Raising a lower bound a few operators at a time: one C–S π bond and one lone pair of the anion O=[C-]C=S with its C2–C3 bond stretched to 3.30 Å

The anion C₂HOS⁻ (SMILES O=[C-]C=S, with its heavy atoms numbered from the left), with its C2–C3 bond stretched from 1.29 to 3.30 Å. Bond lengths in Å: C3–S 1.77. We keep 4 electrons in 3 atom-centred combinations of RHF/cc-pVDZ orbitals, and freeze the other 34. They are 1 = sp(C2), 2 = sp(C3), 3 = p(S).

Let a_p and b_p remove an up and a down electron from orbital p, and E_pq = a_p†a_q + b_p†b_q. Then H = Σ h_pq E_pq + ½ Σ (pq|rs) (E_pq E_rs − δ_qr E_ps) is defined by these rounded integrals, with h_pq = h_qp and (pq|rs) = (qp|rs) = (rs|pq). Any others are set to zero. That can drop small repulsion integrals, apart from their mean field, which we add to h. With that and the rounding, this H is only a model of the active space. Energies are in millihartree.
h11 = −1419, h22 = −713, h33 = −768, h12 = −22, h23 = 105
(11|11) = 651, (11|22) = 200, (11|33) = 134, (22|22) = 618, (22|33) = 271, (33|33) = 469
(23|23) = 6
(11|12) = −5, (22|12) = −4, (22|23) = 18

E₀ is the lowest energy of this finite-basis H for N↑ = 2 up and N↓ = 2 down electrons. Write u_p = a_p†a_p and d_p = b_p†b_p for the occupations. ⟨H⟩ is linear in the moments, the expectation values of normal-ordered products, which make up the reduced density matrices (RDMs). As H is real, we can take the state to be real, so that a product and its adjoint have the same moment. We also average every state over exchanging up and down, so that ⟨d1⟩ = ⟨u1⟩ and so on. Minimizing ⟨H⟩ over all values of the moments that meet a chosen set of necessary conditions is a semidefinite program, and gives a lower bound (the variational 2-RDM method, or bootstrap).

The N-representability conditions that we impose are:
- Sum rules: ⟨(N↑ − 2)X⟩ = ⟨(N↓ − 2)X⟩ = 0, where X is 1, a_p†a_q or b_p†b_q.
- Box bounds: a product of occupations has a moment between 0 and 1, and any other moment is within ±0.5.
- ⟨A†A⟩ ≥ 0 for each single operator A that is a product of one or two creators or annihilators.
- The square O†O has ⟨O†O⟩ ≥ 0 for every real combination O of the operators in a chosen basis, so that their moment matrix ⟨A†B⟩ is positive semidefinite. It has a block for each way of changing N↑ and N↓, up to exchanging them: a†a (with b†b and 1), a†b, aa, ba, a†a†, a†b†, a and a†. Complete blocks give the P (pair), Q (hole pair) and G (particle–hole) conditions. With only two holes, Q alone would already be exact.

This H is small enough to diagonalize, so we do that first. To make a trial state, we take the main kets of the exact lowest state, and optimize and round their amplitudes. This trial state, which we don't normalize, gives an upper bound. In its kets, pq creates the singlet pair a_p†b_q† + a_q†b_p†, and pp creates a_p†b_p†.
ψ = 200|11 33⟩ − 166|11 23⟩ + 57|11 22⟩ + 9|12 33⟩ + 6|13 22⟩
Its energy is U ≈ −2892.872, and its correlation energy, counted from the determinant of its most occupied natural orbitals, is 18.5. The orbitals hold 2.00, 0.63 and 1.37 electrons. By the gap we mean U minus the lower bound, and by a gain or loss a rise or fall of the lower bound. We also solve with complete blocks beforehand, and use that bound and E₀ to judge our progress and decide when to stop.

We start with an empty basis. The bound is then −3049.0.

At each step we look for single operators or small groups that would rule out the current minimizer, and shortlist them, mainly by cheap estimates that use ψ. We try each candidate by solving again, and keep the one that raises the bound most per operator. Those that we show or work through are picked afterwards: the winner, and a sample that favours large gains and violations. Choices are made before rounding, and ties or very near ties are broken arbitrarily. Gains, losses and computed bounds follow from the rounded gaps, so a very small gain or loss shows as zero. Moments, matrix entries, weights and other diagnostics are each rounded from unrounded values, so they can disagree in the last digits, or show as zero when small. Numbers are computed in floating point unless they are called proved. Proved bounds are rounded outwards, and the windows between them come from the printed numbers, as do percentages. By the minimizer we mean the optimal moments, taken near their analytic centre if they aren't unique.

The dual solution is a certificate: it writes ⟨H⟩ as the bound plus nonnegative terms, such as weighted squares. A term's slack is its value in ψ, so the slacks add up to the gap and show where the bound, or ψ, falls short. In a tight certificate, an operator's square can therefore have a large weight only if the operator nearly annihilates ψ. A certificate's split into squares isn't unique, so squares that we quote in different places can come from different splits. In tables, O combines the new operators, and perhaps some already in the basis, so that its square has a negative average at the minimizer.

Step 1. The gap is 156.1. We try 22 candidates, and show 10.
The off-diagonal moments that lower the minimizer's energy most, relative to ψ, are ⟨a1†a2⟩ = 0.5 (0.03 in ψ; coefficient −88 in ⟨H⟩, counting every term with this moment), ⟨d2a2†a3⟩ = −0.5 (−0.10 in ψ; coefficient 72 in ⟨H⟩), ⟨a2†a3⟩ = −0.5 (−0.43 in ψ; coefficient 420 in ⟨H⟩) and ⟨d1a1†a2⟩ = 0.5 (0.03 in ψ; coefficient −20 in ⟨H⟩).
add | O | ⟨O†O⟩ | in ψ | gain
a1†a2, u3 | a1†a2 − 0.6 u3 | −0.42 | 0.21 | 50.3
u2, a2†a3, b3†b2 | u2 + a2†a3 + b3†b2 | −1.5 | 0.48 | 12.0
b1†b3, b2†b3 | b1†b3 + 0.6 b2†b3 | −0.42 | 0.21 | 50.3
a2†b2, a2†b3, a3†b2 | a3†b2 − 0.8 a2†b3 − 0.4 a2†b2 | −1.1 | 0.23 | 86.3
a2†b3, a3†b2 | a2†b3 − a3†b2 | −1.0 | 0.67 | 6.0
a3a1, a3a2 | a3a2 − 0.6 a3a1 | −0.42 | 0.21 | 50.3
b2a2, b3a2 | b2a2 + 0.6 b3a2 | −0.42 | 0.019 | 34.8
b2a2, b2a3 | b2a2 + 0.6 b2a3 | −0.42 | 0.019 | 34.8
a2†b2†, a3†b3† | a2†b2† + a3†b3† | −1.0 | 0.67 | 6.0
a1†, a2† | a1† + 0.6 a2† | −0.42 | 0.21 | 50.3
We keep a2†b2, a2†b3 and a3†b2. The operator a2†b3 + 1.5 a2†b2 takes an electron from the antibonding combination of p(S) and sp(C3), φ3 + 1.5φ2 (where φ_p is orbital p), which holds only 0.03 down electrons. So its square averages to only 0.027 in ψ, against 0.41 for a2†b3 alone. The new certificate has a2†b3 in the square of a2†b2 + 0.84 a2†b3 − 0.03 a3†b2, with weight 250, and its cross terms with a2†b3 supply all of the coefficient 420 of ⟨a2†a3⟩ in ⟨H⟩.

Step 2. The gap is 69.8. We try 22 candidates, and show 12.
(a) The minimizer has ⟨u3a1†a2⟩ = 0.5 (0.03 in ψ; coefficient 0 in ⟨H⟩), ⟨u3⟩ = 0.68, ⟨u1u3⟩ = 0.68 and ⟨u2u3⟩ = 0. For O = a1†a3 + 0.5 a2†a3,
⟨O†O⟩ = [⟨u3⟩ − ⟨u1u3⟩] + 0.25[⟨u3⟩ − ⟨u2u3⟩] − ⟨u3a1†a2⟩ = 0.00 + 0.17 − 0.50 = −0.33, against 0.14 in ψ.
Adding a1†a3 and a2†a3 would constrain ⟨u3a1†a2⟩, whose box-bound term has slack 21. They gain 49.3.
(b) The minimizer has ⟨a2†b3†b2a3⟩ = −0.5 (0.28 in ψ; coefficient 12 in ⟨H⟩), ⟨u2⟩ = 0.32, ⟨u2d2⟩ = 0.03, ⟨u2d3⟩ = 0.29, ⟨u3d3⟩ = 0.40, ⟨a2†a3⟩ = −0.43, ⟨d2a2†a3⟩ = −0.10 and ⟨d3a2†a3⟩ = −0.38. For O = a2†b2 − a3†b3 + 0.8 a2†b3,
⟨O†O⟩ = [⟨u2⟩ − ⟨u2d2⟩] + [⟨u3⟩ − ⟨u3d3⟩] + 0.64[⟨u3⟩ − ⟨u2d3⟩] + 2⟨a2†b3†b2a3⟩ + 1.6[⟨a2†a3⟩ − ⟨d2a2†a3⟩] + 1.6⟨d3a2†a3⟩ = 0.29 + 0.28 + 0.25 − 1.00 − 0.53 − 0.61 = −1.32, against 0.30 in ψ.
Adding a3†b3 would constrain ⟨a2†b3†b2a3⟩, whose box-bound term has slack 9. It gains 9.4.
(c) The minimizer has ⟨d2a1†a2⟩ = 0.5 (0.01 in ψ; coefficient −16 in ⟨H⟩) and ⟨u1d2⟩ = 0.32. For O = a1†b2 + 0.8 a2†b2,
⟨O†O⟩ = [⟨u2⟩ − ⟨u1d2⟩] + 0.64[⟨u2⟩ − ⟨u2d2⟩] − 1.6⟨d2a1†a2⟩ = 0.00 + 0.19 − 0.80 = −0.61, against 0.16 in ψ.
Adding a1†b2 would constrain ⟨d2a1†a2⟩, whose box-bound term has slack 8. It gains 8.0.
Gains from other candidates: u1 and a1†a2 → 48.0; a1†a2 and u3 → 49.3; a1†a2 and d1 → 9.9; b1†b2 and d3 → 49.3; b1†b3 and b2†b3 → 49.3; a3†b1 → 6.4; a3a1 and a3a2 → 49.3; a3†b1† and a3†b2† → 8.0; a1† and a2† → 49.3.
We keep a1†a3 and a2†a3. To see why a1†a3 and a2†a3 go together, note that a1†a3|12 33⟩ = −a2†a3|11 33⟩. These kets have amplitudes 9 and 200 in ψ, so they cancel in a1†a3 + 0.045 a2†a3. Its square averages to 0.000024 in ψ, against 0.0012 for a1†a3 alone. The new certificate has a2†a3 in the square of a1†a3 + 0.07 a2†a3, with weight 893.

Step 3. The gap is 20.51. We try 22 candidates, and show 9.
(a) The minimizer has ⟨a2†b3†b2a3⟩ = −0.5 (0.28 in ψ; coefficient 12 in ⟨H⟩), ⟨u2⟩ = 0.32, ⟨u3⟩ = 0.69, ⟨u2d2⟩ = 0.03, ⟨u2d3⟩ = 0.28, ⟨u3d3⟩ = 0.40, ⟨a2†a3⟩ = −0.43, ⟨d2a2†a3⟩ = −0.10 and ⟨d3a2†a3⟩ = −0.39. For O = a2†b2 − a3†b3 + 0.8 a2†b3,
⟨O†O⟩ = [⟨u2⟩ − ⟨u2d2⟩] + [⟨u3⟩ − ⟨u3d3⟩] + 0.64[⟨u3⟩ − ⟨u2d3⟩] + 2⟨a2†b3†b2a3⟩ + 1.6[⟨a2†a3⟩ − ⟨d2a2†a3⟩] + 1.6⟨d3a2†a3⟩ = 0.29 + 0.29 + 0.26 − 1.00 − 0.53 − 0.62 = −1.31, against 0.30 in ψ.
Adding a3†b3 would constrain ⟨a2†b3†b2a3⟩, whose box-bound term has slack 9.4. It gains 9.84.
(b) For O = b3a2 + b2a3,
⟨O†O⟩ = 2⟨u2d3⟩ + 2⟨a2†b3†b2a3⟩ = 0.56 − 1.00 = −0.44, against 1.1 in ψ.
Adding b3a2 and b2a3 would constrain ⟨a2†b3†b2a3⟩, whose box-bound term has slack 9.4. They gain 2.56.
Gains from other candidates: u1, u3 and b1†b2 → 9.41; u3 and b1†b2 → 7.22; a3†b1 → 7.02; a1†b1† and a1†b2† → 2.53; a1†b1† and a2†b1† → 2.53; a2†b3† and a3†b2† → 2.60; a3†b1† and a3†b2† → 8.64.
We keep a3†b3, which flips the spin in p(S). The operator a3†b3 − 0.7 a2†b3 puts an electron into the bonding combination of p(S) and sp(C3), φ3 − 0.7φ2, which already holds 0.97 up electrons. So its square averages to only 0.0069 in ψ, against 0.28 for a3†b3 alone. The new certificate has a3†b3 in the square of a3†b3 − 0.67 a2†b3 + 0.67 a3†b2 − 0.04 a2†b2, with weight 171, and its cross terms with a3†b3 supply 229 of the coefficient 420 of ⟨a2†a3⟩ in ⟨H⟩.

Step 4. The gap is 10.67. We try 22 candidates, and show 7.
Terms with most slack, taking at most one from each block: 16(0.5 + ⟨d3a1†a2⟩) has 8.3; 4.0(0.5 − ⟨d1a1†a2⟩) has 1.9.
Off the diagonal, the energy is lowered most by ⟨d1a1†a2⟩ = 0.5 (0.03 in ψ; coefficient −20 in ⟨H⟩), ⟨d2a1†a2⟩ = 0.08 (0.01 in ψ; coefficient −16 in ⟨H⟩) and ⟨a1†a2⟩ = 0.039 (0.028 in ψ; coefficient −88 in ⟨H⟩).
The minimizer has ⟨d1a1†a2⟩ = 0.5 (0.03 in ψ; coefficient −20 in ⟨H⟩), ⟨u1⟩ = 1.00, ⟨u2⟩ = 0.31, ⟨u1d1⟩ = 1.00, ⟨u1d2⟩ = 0.31 and ⟨a1†a2⟩ = 0.04. For O = a1†b1† − a1†b2†,
⟨O†O⟩ = [1 − 2⟨u1⟩ + ⟨u1d1⟩] + [1 − ⟨u1⟩ − ⟨u2⟩ + ⟨u1d2⟩] − 2[⟨d1a1†a2⟩ − ⟨a1†a2⟩] = 0.00 + 0.00 − 0.92 = −0.92, against 0.001 in ψ.
Adding a1†b1† and a1†b2† would constrain ⟨d1a1†a2⟩, whose box-bound term has slack 1.9. They gain 2.44.
Other candidates:
add | O | ⟨O†O⟩ | in ψ | gain
u3, b1†b2 | b1†b2 + 0.5 u3 | −0.33 | 0.19 | 7.34
a1†b3 | a1†b3 − 0.7 a2†b3 | −0.50 | 0.23 | 7.65
a3†b1 | a3†b2 − 0.8 a3†b1 | −0.63 | 0.22 | 6.92
b3a1, b3a2 | b3a2 + 0.7 b3a1 | −0.082 | 0.64 | 0.96
a1†b3†, a2†b3† | a1†b3† + 0.8 a2†b3† | −0.68 | 0.16 | 8.32
a3†b1†, a3†b2† | a3†b1† + 0.8 a3†b2† | −0.68 | 0.16 | 8.32
We keep a1†b3, which moves an electron from p(S) to sp(C2) and flips its spin. Since a1†b3 puts an electron into the nearly full sp(C2), it nearly annihilates ψ, and its square averages to only 0.0008 there. The new certificate has a1†b3 in the square of a1†b3 − 0.06 a2†b3, with weight 145.

Step 5. The gap is 3.02. We try 23 candidates, and show 8.
Terms with most slack: 4.0(0.5 − ⟨d1a1†a2⟩) has 1.9; the square of a1†b3 + 0.11 a3†b2 + … with weight 144 has 0.6.
(a) The minimizer has ⟨d1a1†a2⟩ = 0.5 (0.03 in ψ; coefficient −20 in ⟨H⟩), ⟨u1⟩ = 1.00, ⟨u2⟩ = 0.31, ⟨u1d1⟩ = 1.00, ⟨u1d2⟩ = 0.31 and ⟨a1†a2⟩ = 0.04. For O = a1†b1 + a1†b2,
⟨O†O⟩ = [⟨u1⟩ − ⟨u1d1⟩] + [⟨u2⟩ − ⟨u1d2⟩] + 2[⟨a1†a2⟩ − ⟨d1a1†a2⟩] = 0.00 + 0.00 − 0.92 = −0.92, against 0.002 in ψ.
Adding a1†b1 and a1†b2 would constrain ⟨d1a1†a2⟩, whose box-bound term has slack 1.89. They gain 2.92, and separately they gain 0.00 and 1.55.
(b) For O = a1†b1† − a1†b2†,
⟨O†O⟩ = [1 − 2⟨u1⟩ + ⟨u1d1⟩] + [1 − ⟨u1⟩ − ⟨u2⟩ + ⟨u1d2⟩] − 2[⟨d1a1†a2⟩ − ⟨a1†a2⟩] = 0.00 + 0.00 − 0.92 = −0.92, against 0.001 in ψ.
Adding a1†b1† and a1†b2† would constrain ⟨d1a1†a2⟩, whose box-bound term has slack 1.89. They gain 1.83.
(c) The minimizer has ⟨d2a1†a2⟩ = −0.39 (0.01 in ψ; coefficient −16 in ⟨H⟩) and ⟨u2d2⟩ = 0.03. For O = a1†b2 − 0.7 a2†b2,
⟨O†O⟩ = [⟨u2⟩ − ⟨u1d2⟩] + 0.49[⟨u2⟩ − ⟨u2d2⟩] + 1.4⟨d2a1†a2⟩ = 0.00 + 0.14 − 0.55 = −0.41, against 0.15 in ψ.
Adding a1†b2 gains 1.55.
Gains from other candidates: a1†a2 and d1 → 1.82; a1†a2, d1 and d3 → 2.52; b2a1 and b2a2 → 1.14; a1†b1† and a2†b1† → 1.83; a1†b2† and a2†b2† → 1.64.
We keep a1†b2, which moves an electron from sp(C3) to sp(C2) and flips its spin. Since a1†b2 puts an electron into the nearly full sp(C2), it nearly annihilates ψ, and its square averages to only 0.0004 there. The new certificate has a1†b2 in the square of a1†b3 − 0.17 a1†b2 + 0.07 a2†b2, with weight 163.

Step 6. The gap is 1.468. We try 24 candidates, and show 8.
(a) The minimizer has ⟨d3a1†a2⟩ = −0.024 (0.02 in ψ; coefficient 0 in ⟨H⟩), ⟨a1†a2⟩ = 0.045 (0.028 in ψ; coefficient −88 in ⟨H⟩), ⟨u1⟩ = 1.00, ⟨u2⟩ = 0.313, ⟨u1d3⟩ = 0.69, ⟨u2d2⟩ = 0.03, ⟨u2d3⟩ = 0.280, ⟨d2a2†a3⟩ = −0.095 and ⟨a1†b2†b3a2⟩ = 0.02. For O = a3†b2 − 0.3 a2†b2 − 0.2 a3†b1,
⟨O†O⟩ = [⟨u2⟩ − ⟨u2d3⟩] + 0.09[⟨u2⟩ − ⟨u2d2⟩] + 0.04[⟨u1⟩ − ⟨u1d3⟩] + 0.6⟨d2a2†a3⟩ − 0.4[⟨a1†a2⟩ − ⟨d3a1†a2⟩] − 0.12⟨a1†b2†b3a2⟩ = 0.0330 + 0.0255 + 0.0124 − 0.0570 − 0.0276 − 0.0024 = −0.0161, against 0.011 in ψ.
Adding a3†b1 gains 1.369.
(b) The minimizer has ⟨u1⟩ = 0.997, ⟨u3⟩ = 0.690 and ⟨u1d3⟩ = 0.689. For O = a1†b3† + 0.2 a2†b3†,
⟨O†O⟩ = [1 − ⟨u1⟩ − ⟨u3⟩ + ⟨u1d3⟩] + 0.04[1 − ⟨u2⟩ − ⟨u3⟩ + ⟨u2d3⟩] + 0.4[⟨d3a1†a2⟩ − ⟨a1†a2⟩] = 0.0020 + 0.0111 − 0.0276 = −0.0145, against 0.0075 in ψ.
Adding a1†b3† and a2†b3† gains 0.925.
(c) The minimizer has ⟨d3a1†a3⟩ = −0.020 (0.02 in ψ; coefficient 0 in ⟨H⟩), ⟨u3a1†a2⟩ = 0.045 (0.028 in ψ; coefficient 0 in ⟨H⟩), ⟨u3⟩ = 0.6900, ⟨u1u3⟩ = 0.6871, ⟨u2u3⟩ = 0.00 and ⟨d3a2†a3⟩ = −0.34. For O = a1†a3 + 0.1 a2†a3 + 0.1 d3,
⟨O†O⟩ = [⟨u3⟩ − ⟨u1u3⟩] + 0.01[⟨u3⟩ − ⟨u2u3⟩] + 0.01⟨u3⟩ − 0.2⟨u3a1†a2⟩ + 0.2⟨d3a1†a3⟩ + 0.02⟨d3a2†a3⟩ = 0.0029 + 0.0069 + 0.0069 − 0.0090 − 0.0040 − 0.0068 = −0.0031, against 0.0055 in ψ.
Adding d3 gains 0.820.
Gains from other candidates: a1†b1 → 1.364; a2†b1 and a3†b1 → 1.451; a1†b1† and a1†b2† → 1.372; a1†b1† and a2†b1† → 1.372; a3†b1† and a3†b2† → 0.925.
We keep a3†b1, which moves an electron from sp(C2) to p(S) and flips its spin.

With 9 operators added, the bound is −2892.971 and the gap is 0.099. We stop here, because little is left to gain in this way.

Gains from completing one block: a†a → 0.093; a†b → 0.093; aa → 0.054; ba → 0.000; a†a† → 0.000; a†b† → 0.093.
Completing every block, which gives all of P, Q and G, would leave a gap of 0.006. Adding the T1 and T2 conditions as well, ⟨O†O + OO†⟩ ≥ 0 for every cubic O, would leave 0.006.

To see which of the first 5 choices still matter, we take each out of the final basis in turn:
operators | gain when added | loss if removed now
a2†b2, a2†b3, a3†b2 | 86.3 | 105.7
a1†a3, a2†a3 | 49.3 | 1.488
a3†b3 | 9.84 | 9.63
a1†b3 | 7.65 | 2.275
a1†b2 | 1.55 | 1.851

Call an orbital full if it holds over 1.5 electrons in ψ, empty if under 0.5, and otherwise half-full. This is what the bound loses when a whole class of operators is taken out of the basis, leaving aside the constant and any linear operators:
takes electrons from | puts them into | operators | loss
half-full | full | 3 | 53.9
half-full | half-full | 5 | 156.0
full | half-full | 1 | 1.369

For a proof in whole numbers, we take the conditions that we chose, and leave out operators or split blocks wherever that loses little. We then search for whole numbers near their sum-of-squares certificate for 20⟨H⟩, by lattice reduction and simulated annealing. Each Gram matrix Z below is given by its lower triangle. It is positive semidefinite, since in Gaussian elimination every pivot is positive, and so Σ Z_AB ⟨A†B⟩ ≥ 0.

a1†a3: 19361
a2†a3: 868 39
Pivots: 19361, 0.09

a3†b2: 13939
a3†b3: 3822 4740
a2†b3: −120 −2936 3461
a1†b3: 158 0 212 3267
a2†b2: −1098 −120 1264 49 1760
a1†b2: 0 0 0 886 −40 648
a3†b1: −412 0 −158 0 −49 0 21
Pivots: 13939, 3692, 1177, 3237, 0.13, 400, 0.66

Single squares, with |O|² = O†O: 18508|a1†b1†|²
Sum rules: (N↑ − 2)(−19668 + 11041 u1 + 1736 a1†a2 − 3041 u2 + 13680 u3 − 5472 d1 − 400 b1†b2 + 14120 d2 + 1772 b2†b3 + 14120 d3)
Subtract the averages of all these from 20⟨H⟩. For example, these coefficients of 20⟨H⟩ split as follows:
⟨u1⟩: −56760 = 21 (a†b) − 37016 (single squares) − 19765 (sum rules)
⟨a1†a2⟩: −1760 = −824 (a†b) − 936 (sum rules)
⟨a2†a3⟩: 8400 = 11944 (a†b) − 3544 (sum rules)
⟨u3⟩: −30720 = 19400 (a†a) + 11468 (a†b) − 61588 (sum rules)
⟨u1d1⟩: 13020 = 18508 (single squares) − 5472 (sum rules) − 16 (remainder)
⟨d1a1†a2⟩: −400 = −400 (sum rules)
⟨d2a1†a2⟩: −320 = 80 (a†b) − 400 (sum rules)
⟨d2a2†a3⟩: 1440 = −332 (a†b) + 1772 (sum rules)
⟨a2†b3†b2a3⟩: 240 = 240 (a†b)
⟨a2†b2†b3a3⟩: 240 = 240 (a†b)
The remainder is −57844 − 16⟨u1d1⟩, which by the box bounds is at least −57860.
So E₀ ≥ −57860/20. The computed bound was −2892.971, so this shorter proof gives up 0.029.

With the trial state, we have proved −2893.000 ≤ E₀ ≤ −2892.871, a window of 0.129, or 0.70% of ψ's correlation energy. Our earlier diagonalization gave E₀ ≈ −2892.878, so the lower bound is off by 0.122 and the upper by 0.007.